Sharing the field among bonds: the XYZ model in a field on a graph of six sites and six bonds

Each site has a spin ½ with Pauli matrices X, Y, Z, and a string is a product of these. Enclose the lowest eigenvalue E₀ of
  (a) H = −5X₁X₂ − 2Y₁Y₂ − Z₁Z₂ − 9X₂X₃ − 3Y₂Y₃ − Z₂Z₃ − 9X₂X₄ − 3Y₂Y₄ − Z₂Z₄ − 8X₃X₅ − 2Y₃Y₅ − 9X₄X₅ − 3Y₄Y₅ − Z₄Z₅ − 5X₄X₆ − 2Y₄Y₆ − Z₄Z₆ − 2Z₁ − 10Z₂ − 8Z₃ − 10Z₄ − 8Z₅ − 2Z₆
  (b) H = −2X₁X₂ − 2Y₁Y₂ + 4X₂X₃ + Y₂Y₃ − Z₂Z₃ + 2X₂X₄ − 2Y₂Y₄ − Z₂Z₄ − 2X₃X₅ − Y₃Y₅ − Z₃Z₅ + 4X₄X₅ + Y₄Y₅ − Z₄Z₅ − 2X₄X₆ − 2Y₄Y₆ − 6Z₁ − 6Z₂ − 4Z₃ − 6Z₄ − 4Z₅ − 6Z₆
  (c) H = −9X₁X₂ − 4Y₁Y₂ − 10X₂X₃ − 5Y₂Y₃ − Z₂Z₃ − 9X₂X₄ − 4Y₂Y₄ − 10X₃X₅ − 5Y₃Y₅ − Z₃Z₅ − 10X₄X₅ − 5Y₄Y₅ − Z₄Z₅ − 9X₄X₆ − 4Y₄Y₆ − 6Z₁ − 18Z₂ − 12Z₃ − 18Z₄ − 12Z₅ − 6Z₆
  (d) H = −4X₁X₂ + Z₁Z₂ − 4X₂X₃ + Y₂Y₃ − Z₂Z₃ − 5X₂X₄ − Y₂Y₄ + Z₂Z₄ − 4X₃X₅ + Y₃Y₅ − 4X₄X₅ + Y₄Y₅ − Z₄Z₅ − 4X₄X₆ + Z₄Z₆ − 4Z₁ − 4Z₂ − 8Z₃ − 4Z₄ − 8Z₅ − 4Z₆

Bounds are rounded outwards (lower ones down, upper ones up). Percentages come from the rounded numbers as printed.

(a) Giving each term its own lowest eigenvalue, E₀ ≥ −105. On one bond, ZZ = q = ±1 is conserved, so YY = −qXX and the second Z is q times the first. That leaves two anticommuting strings, so xXX + yYY + zZZ with fields −b and −b′ has the lowest level qz − √((x − qy)² + (b + qb′)²), listed below for q = 1 and then −1. Each site's field may be divided among its bonds so as to raise the total. Split H into the left sides of
  −5X₁X₂ − 2Y₁Y₂ − Z₁Z₂ − 2Z₁ − 2Z₂ ≥ min(−1 − √(3² + 4²), 1 − √(7² + 0²)) = −6
  −9X₂X₃ − 3Y₂Y₃ − Z₂Z₃ − 4Z₂ − 4Z₃ ≥ min(−1 − √(6² + 8²), 1 − √(12² + 0²)) = −11
  −9X₂X₄ − 3Y₂Y₄ − Z₂Z₄ − 4Z₂ − 4Z₄ ≥ −11
  −8X₃X₅ − 2Y₃Y₅ − 4Z₃ − 4Z₅ ≥ min(−√(6² + 8²), −√(10² + 0²)) = −10
  −9X₄X₅ − 3Y₄Y₅ − Z₄Z₅ − 4Z₄ − 4Z₅ ≥ −11
  −5X₄X₆ − 2Y₄Y₆ − Z₄Z₆ − 2Z₄ − 2Z₆ ≥ −6
So E₀ ≥ −55.

Both values of q tie on every bond, as these fields are tuned to make a product state exact. With ⟨Z⟩ = 1/2 and ⟨X⟩ = √3/2 on every site, ⟨H⟩ = −45·(3/4) − 5·(1/4) − 40·(1/2) = −55. The bounds meet, so E₀ = −55.

(b) Term by term, E₀ ≥ −61. Split H into the left sides of
  −2X₁X₂ − 2Y₁Y₂ − 6Z₁ − Z₂ ≥ min(−√(0² + 7²), −√(4² + 5²)) = −7
  4X₂X₃ + Y₂Y₃ − Z₂Z₃ − 2Z₂ − 3Z₃ ≥ min(−1 − √(3² + 5²), 1 − √(5² + 1²)) = −1 − √34
  2X₂X₄ − 2Y₂Y₄ − Z₂Z₄ − 3Z₂ − (7/2)Z₄ ≥ min(−1 − √(4² + (13/2)²), 1 − √(0² + (1/2)²)) = −1 − √233/2
  −2X₃X₅ − Y₃Y₅ − Z₃Z₅ − Z₃ − (1/2)Z₅ ≥ min(−1 − √(1² + (3/2)²), 1 − √(3² + (1/2)²)) = −1 − √13/2
  4X₄X₅ + Y₄Y₅ − Z₄Z₅ − (3/2)Z₄ − (7/2)Z₅ ≥ min(−1 − √(3² + 5²), 1 − √(5² + 2²)) = −1 − √34
  −2X₄X₆ − 2Y₄Y₆ − Z₄ − 6Z₆ ≥ −7
So E₀ ≥ −18 − √13/2 − 2√34 − √233/2 ≥ −39.0969.

For an upper bound, start from the state with Z₁ = Z₂ = Z₃ = Z₄ = Z₅ = Z₆ = 1. With c = cos θ and s = sin θ, U = exp(iθG/2) has U†PU = cP + i·sPG if P anticommutes with G. Apply U in turn for
  G = X₂Y₄, c₁ = 24/25, s₁ = 7/25
  G = X₄Y₅, c₂ = 24/25, s₂ = 7/25
  G = X₂Y₃, c₃ = 24/25, s₃ = 7/25
Only products of the fixed strings have nonzero means in the starting state, so ⟨X₁X₂⟩ = ⟨Y₁Y₂⟩ = ⟨Y₃Y₅⟩ = ⟨X₄X₆⟩ = ⟨Y₄Y₆⟩ = 0, ⟨X₂X₃⟩ = −s₃ = −7/25, ⟨Y₂Y₃⟩ = c₁s₃ = 168/625, ⟨Z₂Z₃⟩ = ⟨Z₄Z₅⟩ = c₁ = 24/25, ⟨X₂X₄⟩ = −s₁ = −7/25, ⟨Y₂Y₄⟩ = s₁c₂c₃ = 4032/15625, ⟨Z₂Z₄⟩ = ⟨Z₃Z₅⟩ = c₂c₃ = 576/625, ⟨X₃X₅⟩ = −s₁s₂s₃ = −343/15625, ⟨X₄X₅⟩ = −s₂ = −7/25, ⟨Y₄Y₅⟩ = c₁s₂ = 168/625, ⟨Z₁⟩ = ⟨Z₆⟩ = 1, ⟨Z₂⟩ = c₁c₃ = 576/625, ⟨Z₃⟩ = c₃ = 24/25, ⟨Z₄⟩ = c₁c₂ = 576/625, ⟨Z₅⟩ = c₂ = 24/25. This gives ⟨H⟩ = 4·(−7/25) + 168/625 − 24/25 + 2·(−7/25) − 2·(4032/15625) − 576/625 − 2·(−343/15625) − 576/625 + 4·(−7/25) + 168/625 − 24/25 − 6 − 6·(576/625) − 4·(24/25) − 6·(576/625) − 4·(24/25) − 6 ≤ −37.2369.

Hence −39.0969 ≤ E₀ ≤ −37.2369, a gap of 5.0% of the trial energy's depth below the spectrum's mean (at 0). Numerically (uncertified) E₀ ≈ −37.3494, so the lower bound has 94% of the slack.

(c) Term by term, E₀ ≥ −159. Split H into the left sides of
  −9X₁X₂ − 4Y₁Y₂ − 6Z₁ − 6Z₂ ≥ min(−√(5² + 12²), −√(13² + 0²)) = −13
  −10X₂X₃ − 5Y₂Y₃ − Z₂Z₃ − 6Z₂ − 6Z₃ ≥ min(−1 − √(5² + 12²), 1 − √(15² + 0²)) = −14
  −9X₂X₄ − 4Y₂Y₄ − 6Z₂ − 6Z₄ ≥ −13
  −10X₃X₅ − 5Y₃Y₅ − Z₃Z₅ − 6Z₃ − 6Z₅ ≥ −14
  −10X₄X₅ − 5Y₄Y₅ − Z₄Z₅ − 6Z₄ − 6Z₅ ≥ −14
  −9X₄X₆ − 4Y₄Y₆ − 6Z₄ − 6Z₆ ≥ −13
So E₀ ≥ −81.

With ⟨Z⟩ = 2/3 and ⟨X⟩ = √5/3 on every site, ⟨H⟩ = −57·(5/9) − 3·(4/9) − 72·(2/3) = −81. The bounds meet, so E₀ = −81.

(d) Term by term, E₀ ≥ −66. Split H into the left sides of
  −4X₁X₂ + Z₁Z₂ − 4Z₁ − (3/2)Z₂ ≥ min(1 − √(4² + (11/2)²), −1 − √(4² + (5/2)²)) = 1 − √185/2
  −4X₂X₃ + Y₂Y₃ − Z₂Z₃ + (3/2)Z₂ − 6Z₃ ≥ min(−1 − √(5² + (9/2)²), 1 − √(3² + (15/2)²)) = −1 − √181/2
  −5X₂X₄ − Y₂Y₄ + Z₂Z₄ − 4Z₂ − 3Z₄ ≥ min(1 − √(4² + 7²), −1 − √(6² + 1²)) = −1 − √37
  −4X₃X₅ + Y₃Y₅ − 2Z₃ − 3Z₅ ≥ min(−√(5² + 5²), −√(3² + 1²)) = −5√2
  −4X₄X₅ + Y₄Y₅ − Z₄Z₅ + (1/2)Z₄ − 5Z₅ ≥ min(−1 − √(5² + (9/2)²), 1 − √(3² + (11/2)²)) = −1 − √181/2
  −4X₄X₆ + Z₄Z₆ − (3/2)Z₄ − 4Z₆ ≥ 1 − √185/2
So E₀ ≥ −1 − 5√2 − √37 − √181 − √185 ≥ −41.2090.

For an upper bound, take these blocks side by side (unnormalized, with Z = 1 on ↑):
  2|↑⟩ + |↓⟩ on site 1, with ⟨X₁⟩ = 4/5, ⟨Z₁⟩ = 3/5
  3|↑↑⟩ + |↑↓⟩ + 2|↓↑⟩ + |↓↓⟩ on sites 2 and 3, with ⟨X₂⟩ = 14/15, ⟨Y₂⟩ = ⟨Y₃⟩ = 0, ⟨Z₂⟩ = ⟨Z₂Z₃⟩ = 1/3, ⟨X₃⟩ = ⟨X₂X₃⟩ = 2/3, ⟨Z₃⟩ = 11/15, ⟨Y₂Y₃⟩ = −2/15
  3|↑↑⟩ + |↑↓⟩ + 2|↓↑⟩ + |↓↓⟩ on sites 4 and 5, with ⟨X₄⟩ = 14/15, ⟨Y₄⟩ = ⟨Y₅⟩ = 0, ⟨Z₄⟩ = ⟨Z₄Z₅⟩ = 1/3, ⟨X₅⟩ = ⟨X₄X₅⟩ = 2/3, ⟨Z₅⟩ = 11/15, ⟨Y₄Y₅⟩ = −2/15
  2|↑⟩ + |↓⟩ on site 6, with ⟨X₆⟩ = 4/5, ⟨Z₆⟩ = 3/5
A term's mean is the product of its parts' means in the blocks. This gives ⟨H⟩ = −4·(4/5)·(14/15) + (3/5)·(1/3) − 4·(2/3) − 2/15 − 1/3 − 5·(14/15)·(14/15) + (1/3)·(1/3) − 4·(2/3)·(2/3) − 4·(2/3) − 2/15 − 1/3 − 4·(14/15)·(4/5) + (1/3)·(3/5) − 4·(3/5) − 4·(1/3) − 8·(11/15) − 4·(1/3) − 8·(11/15) − 4·(3/5) = −8339/225 ≤ −37.0622.

Hence −41.2090 ≤ E₀ ≤ −37.0622, a gap of 11% of the trial energy's depth below the spectrum's mean (at 0). Numerically E₀ ≈ −38.0062, so the lower bound has 77% of the slack.